A two-dimensional exciton with Rashba coupling in both bands

In effective atomic units, H = ½p² + 1.5(σ_xp_y − σ_yp_x) − 0.4(τ_xp_y − τ_yp_x) − 1/r describes the relative motion at zero total momentum, with Pauli matrices σ and τ for the two carriers and no exchange. Enclose E, the lowest level with J_z = L_z + (σ_z + τ_z)/2 = 2, in the 2D continuum.

Bounds are rounded outwards (lower ones down, upper ones up), and each ε up to which W ≥ 0 is proved is rounded down. Gaps and percentages come from the printed numbers.

Without the attraction, H₀ has the lowest band ½p² − √((1.9p_y)² + (1.9p_x)²). Its minimum is at |p| = 1.9, where the energy is E₀ = −1.9²/2 = −1.805.

Absorbing the coupling into a matrix gauge field costs at most (3.61 + 3.61)/2, so the diamagnetic inequality gives E ≥ −2 − 3.61 = −5.61. Giving 0.125p² to the attraction puts its lowest level in this sector, n = 3/2, at −(2/9)/0.25. Then the band of H₀ − 0.125p² starts at −1.9²/1.5 = −361/150. Together, E ≥ −3.2956. From above, the trial function r e^(−λr) with n, m, spin = 3/2, 1, ↑↑ has ⟨H⟩ = 0.5λ² − (2/3)λ, and λ = 0.67 gives E ≤ −0.2222.

To prove E ≥ ε, show that H − ε has no negative eigenvalue. For a share t of the kinetic energy, write H − ε = [t(p² + λ²)/2 − 1/r] + W. The bracket is diagonal in the Sturmians, which are Coulomb functions with the common exponent λ and ⟨1/r⟩ = 1. Its entries are tλn − 1, with n = radial nodes + |m| + ½, so only the first few are negative. If W ≥ 0, then W ≥ WP(PWP)⁻¹PW for any projector P (Aronszajn), and with P on a few Sturmians that leaves a finite matrix. For one function φ, with w = ⟨s, Wφ⟩ on each Sturmian s, the determinant changes sign, so that one negative eigenvalue is lifted, if ⟨φ, Wφ⟩ + Σw²/(tλn − 1) < 0. Sturmians left out of a table have w = 0.

Take t = 0.2, λ = 2.5 and ε = −2.89. Then the band of H₀ − 0.1p² starts at −1.9²/1.6 = −2.25625. That is at least ε + tλ²/2 = −2.265, so W ≥ 0. For the single Sturmian φ with n, m, spin = 3/2, 1, ↑↑,
  Wφ = [3/r − 0.235 + 1.5(σ_xp_y − σ_yp_x) − 0.4(τ_xp_y − τ_yp_x)]φ.
The table has each operator's element between s and φ at λ = 1. By scaling, w is their sum with the weights −0.235/2.5 = −0.094, 1.5 and −0.4, plus 3 for s = φ.
s (n, m, spin) | overlap | σ_xp_y − σ_yp_x | τ_xp_y − τ_yp_x | w | tλn − 1 | w²/(tλn − 1)
3/2, 1, ↑↑ | 3/2 | 0 | 0 | 2.859 | −0.25 | −32.70
5/2, 1, ↑↑ | −√3/2 | 0 | 0 | 0.08141 | 0.25 | 0.027
5/2, 2, ↑↓ | 0 | 0 | √3 | −0.6928 | 0.25 | 1.920
5/2, 2, ↓↑ | 0 | √3 | 0 | 2.598 | 0.25 | 27.00
The last column and ⟨φ, Wφ⟩ = 2.859 add up to −0.89 < 0. That lifts the bracket's only negative entry, so E ≥ −2.89.

Now P takes all Sturmians with n ≤ N. The upper bound is Rayleigh–Ritz's in the same shells, with its own λ, and both are checked in interval arithmetic.
N | functions | λ | t | lower | upper | gap/binding | seconds, given λ
3/2 | 1 | 2.4 | 0.21 | −2.89 | −0.2 | 3.6 | 0.008
5/2 | 4 | 2.3 | 0.181 | −2.69 | −1.85 | 1.1 | 0.008
7/2 | 8 | 2.3 | 0.167 | −2.616 | −2.43 | 0.25 | 0.009
11/2 | 16 | 2.3 | 0.158 | −2.563 | −2.537 | 0.035 | 0.009
15/2 | 24 | 2.3 | 0.156 | −2.5542 | −2.5506 | 0.0048 | 0.01
21/2 | 36 | 2.3 | 0.156 | −2.552785 | −2.552634 | 2.0e-4 | 0.01
29/2 | 52 | 2.3 | 0.156 | −2.55272894 | −2.5527270 | 2.6e-6 | 0.01
41/2 | 76 | 2.3 | 0.15 | −2.5527282435 | −2.5527282408 | 3.6e-9 | 0.01
The binding energy obeys 0.7477282408 ≤ E₀ − E ≤ 0.7477282435, and relative gaps use its lower end. The earlier lower bounds fall short of the best upper one by 409% (diamagnetic inequality), 99.4% (shared kinetic energy) and 45% (one-function projection).

Perturbation theory from −2/9 adds −4.82 (|m| = 2) at second order. Its total, −5.04, is below the best lower bound by 333% of the binding energy.

At N = 21/2 and λ = 2.3, a small t leaves more Sturmians with tλn < 1, and a large t makes W ≥ 0 fail sooner:
t | 1/(tλ) | W ≥ 0 is proved up to ε = | lower
0.02 | 21.7 | −1.8948 | none found
0.04 | 10.9 | −1.9861 | −2.647
0.09 | 4.83 | −2.2216 | −2.55315
0.156 | 2.79 | −2.5513 | −2.552785
0.31 | 1.40 | −3.4359 | −3.437

The best Ritz function's moments (uncertified), with the first trial's in brackets, are ⟨1/r⟩ ≈ 0.963 (0.447), ⟨r⟩ ≈ 1.29 (2.99), ⟨σ_xp_y − σ_yp_x⟩ ≈ −2.19 (0), ⟨τ_xp_y − τ_yp_x⟩ ≈ 2.15 (0), ⟨σ_z⟩ ≈ 0.0574 (1.00) and ⟨σ·τ⟩ ≈ −0.935 (1.00). The weights of abs(m) = 1, 2 and 3 are 0.3202, 0.4866 and 0.1932.

Varying a factor on the coupling:
factor | E₀ | binding at least | at most
0.3 | −0.1625 | 0.35344 | 0.35345
0.7 | −0.8845 | 0.58364 | 0.58366
1 | −1.805 | 0.74772 | 0.74773
1.4 | −3.538 | 0.95338 | 0.95339

The sector's lowest level of H + g(σ_xp_y − σ_yp_x) is concave in g, and its slope is the mean ⟨σ_xp_y − σ_yp_x⟩. So the chords between lower bounds at ±g and E ≤ −2.5527282408 enclose that mean.
g | lower at g | lower at −g | mean ≥ | ≤
0.4 | −3.5059430284 | −1.7546868492 | −2.39 | −1.99
0.04 | −2.6410590504 | −2.4659490530 | −2.209 | −2.169
0.005 | −2.5636847302 | −2.5417960007 | −2.1913 | −2.1864